A sum of squares for a Heisenberg magnet on a graph of six sites and six bonds

Site i has spin sᵢ and spin vector Sᵢ (ħ = 1). Enclose the lowest eigenvalue E₀ of
  (a) H = S₁·S₂ + S₂·S₃ + 3S₂·S₄ + 3S₂·S₅ + S₄·S₆ + 2S₅·S₆, with all spins 1/2
  (b) H = S₁·S₂ + 3S₂·S₃ + 3S₂·S₄ + 3S₂·S₅ + 2S₄·S₆ + 2S₅·S₆, with all spins 1/2

Bounds are rounded outwards (lower ones down, upper ones up). Percentages come from the rounded numbers as printed.

(a) The aim is to write the energy as a constant plus squares A†A, whose means cannot be negative. Write [i j] for 4Sᵢ·Sⱼ. For spins ½, [i j]² = 3 − 2[i j] and [i j][j k] + [j k][i j] = 2[i k]. H is unchanged by the site permutation (1 3). Average the ground state over the group that this generates, and write ≃ between operators that then have equal means. Let K = 4H ≃ 2[1 2] + 3[2 4] + 3[2 5] + [4 6] + 2[5 6], and take
  A₁ = 4 + [2 5] + [5 6]
    A₁² = 22 + 6[2 5] + 6[5 6] + 2[2 6]
  A₂ = 11 + [1 2] + [2 3] + 3[2 4] + 2[2 5]
    A₂² = 166 + 20[1 2] + 20[2 3] + 48[2 4] + 36[2 5] + 2[1 3] + 6[1 4] + 4[1 5] + 6[3 4] + 4[3 5] + 12[4 5] ≃ 166 + 40[1 2] + 48[2 4] + 36[2 5] + 2[1 3] + 12[1 4] + 8[1 5] + 12[4 5]
  A₃ = 4[1 2] + 6[1 4] + 6[1 5] + 5[1 6]
    A₃² = 339 − 32[1 2] + 48[2 4] + 48[2 5] + 40[2 6] − 72[1 4] + 72[4 5] + 60[4 6] − 72[1 5] + 60[5 6] − 50[1 6]
  A₄ = 5 + [1 2] + [2 3] + 2[2 4] + 3[2 5] + 7[2 6]
    A₄² = 217 + 8[1 2] + 8[2 3] + 12[2 4] + 12[2 5] − 28[2 6] + 2[1 3] + 4[1 4] + 6[1 5] + 14[1 6] + 4[3 4] + 6[3 5] + 14[3 6] + 12[4 5] + 28[4 6] + 42[5 6] ≃ 217 + 16[1 2] + 12[2 4] + 12[2 5] − 28[2 6] + 2[1 3] + 8[1 4] + 12[1 5] + 28[1 6] + 12[4 5] + 28[4 6] + 42[5 6]
  A₅ = 6[4 5] + 2[4 6] + [5 6]
    A₅² = 123 − 68[4 5] + 22[5 6] + 4[4 6]
Let W = 12A₁² + 6A₂² + A₃² + 2A₄² + A₅², and compare it with the energy term by term:
operator | coefficient in W | in 120K
[1 2] | 6·40 − 32 + 2·16 = 240 | 240
[2 4] | 6·48 + 48 + 2·12 = 360 | 360
[2 5] | 12·6 + 6·36 + 48 + 2·12 = 360 | 360
[4 6] | 60 + 2·28 + 4 = 120 | 120
[5 6] | 12·6 + 60 + 2·42 + 22 = 238 | 240
[2 6] | 12·2 + 40 + 2·(−28) = 8 | 0
[1 3] | 6·2 + 2·2 = 16 | 0
[1 4] | 6·12 − 72 + 2·8 = 16 | 0
[1 5] | 6·8 − 72 + 2·12 = 0 | 0
[4 5] | 6·12 + 72 + 2·12 − 68 = 100 | 0
[1 6] | −50 + 2·28 = 6 | 0
1 | 12·22 + 6·166 + 339 + 2·217 + 123 = 2156 | 0
So 120K ≃ W − 2156 + 2[5 6] − 8[2 6] − 16[1 3] − 100[4 5] − 6[1 6] − 16[1 4]. As ⟨W⟩ ≥ 0 and each bracket is −3 or 1, 4E₀ ≥ (−2156 − 6 − 8 − 16 − 100 − 6 − 16)/120 = −577/30 ≥ −19.2334.

For an upper bound, take 3a + 2b, where a = (1,3)(2,4)(5,6), b = (1,3)(2,5)(4,6) are products of singlets (↑↓ − ↓↑)/√2. Between two of them, Sᵢ·Sⱼ is −3/4 or 3/4 times the overlap if their bonds link i to j in an odd or even number of steps, and otherwise 0. So
  ⟨a|H|a⟩ = (3/4)(−3 − 2) = −15/4
  ⟨a|b⟩ = 1/2, ⟨a|H|b⟩ = (3/8)(−3 − 3 − 1 − 2) = −27/8
  ⟨b|H|b⟩ = (3/4)(−3 − 1) = −3
and ⟨H⟩ = [9·(−15/4) + 12·(−27/8) + 4·(−3)]/[9 + 12·(1/2) + 4] = −345/76 ≤ −4.5394.

Hence −4.8084 ≤ E₀ ≤ −4.5394, a gap of 5.9% of the trial energy's depth below the spectrum's mean (at 0). Numerically (uncertified) E₀ ≈ −4.7091, so the upper bound has 63% of the slack.

(b) H is unchanged by the site permutation (4 5). Average the ground state over the group that this generates, and write ≃ between operators that then have equal means. Let K = 4H ≃ [1 2] + 3[2 3] + 6[2 4] + 4[4 6], and take
  A₁ = 11 − 3[3 4] + 2[3 5] + 3[4 6] + 2[5 6]
    A₁² = 199 − 84[3 4] + 36[3 5] + 48[4 6] + 36[5 6] − 10[3 6] − 12[3 4][5 6] + 12[3 5][4 6] ≃ 199 − 48[3 4] + 84[4 6] − 10[3 6]
  A₂ = 10 + [1 2] + 2[2 3] + 2[2 4] + 2[2 5]
    A₂² = 139 + 18[1 2] + 32[2 3] + 32[2 4] + 32[2 5] + 4[1 3] + 4[1 4] + 4[1 5] + 8[3 4] + 8[3 5] + 8[4 5] ≃ 139 + 18[1 2] + 32[2 3] + 64[2 4] + 4[1 3] + 8[1 4] + 16[3 4] + 8[4 5]
  A₃ = 7 + 2[2 3] + 2[2 4] + 2[2 5] + 2[2 6]
    A₃² = 97 + 20[2 3] + 20[2 4] + 20[2 5] + 20[2 6] + 8[3 4] + 8[3 5] + 8[3 6] + 8[4 5] + 8[4 6] + 8[5 6] ≃ 97 + 20[2 3] + 40[2 4] + 20[2 6] + 16[3 4] + 8[3 6] + 8[4 5] + 16[4 6]
Let W = 3A₁² + 5A₂² + 4A₃²:
operator | in W | in 80K
[1 2] | 5·18 = 90 | 80
[2 3] | 5·32 + 4·20 = 240 | 240
[2 4] | 5·64 + 4·40 = 480 | 480
[4 6] | 3·84 + 4·16 = 316 | 320
[3 4] | 3·(−48) + 5·16 + 4·16 = 0 | 0
[3 6] | 3·(−10) + 4·8 = 2 | 0
[1 3] | 5·4 = 20 | 0
[1 4] | 5·8 = 40 | 0
[4 5] | 5·8 + 4·8 = 72 | 0
[2 6] | 4·20 = 80 | 0
1 | 3·199 + 5·139 + 4·97 = 1680 | 0
So 80K ≃ W − 1680 − 10[1 2] + 4[4 6] − 2[3 6] − 20[1 3] − 40[1 4] − 72[4 5] − 80[2 6]. Thus 4E₀ ≥ (−1680 − 10 − 12 − 2 − 20 − 40 − 72 − 80)/80 = −23.95.

For an upper bound, take the state with
  S₃ + S₄ + S₅ (spin 3/2) and S₂ + S₆ (spin 1) coupled to spin 1/2 up, with scalar product −5/2 and ⟨S₂ᶻ⟩ = ⟨S₆ᶻ⟩ = −1/6, ⟨S₃ᶻ⟩ = ⟨S₄ᶻ⟩ = ⟨S₅ᶻ⟩ = 5/18
  S₁ᶻ = 1/2
In a group of sites at its largest spin p, Sᵢ acts as sᵢ/p times the group's spin, and an inner bond gives sᵢsⱼ. The moments follow from a rule: if spins p and q are coupled to total spin S with Sᶻ = S, the first has the mean z component [S(S+1) + p(p+1) − q(q+1)]/(2S + 2). A bond between separate factors of the state gives ⟨Sᵢᶻ⟩⟨Sⱼᶻ⟩. This gives ⟨H⟩ = (1/2)·(−1/6) + 3·(−5/12) + 3·(−5/12) + 3·(−5/12) + 2·(−5/12) + 2·(−5/12) = −11/2 = −5.5.

Hence −5.9875 ≤ E₀ ≤ −5.5, a gap of 8.9% of the trial energy's depth below the spectrum's mean (at 0). Numerically E₀ ≈ −5.7517, so the upper bound has 52% of the slack.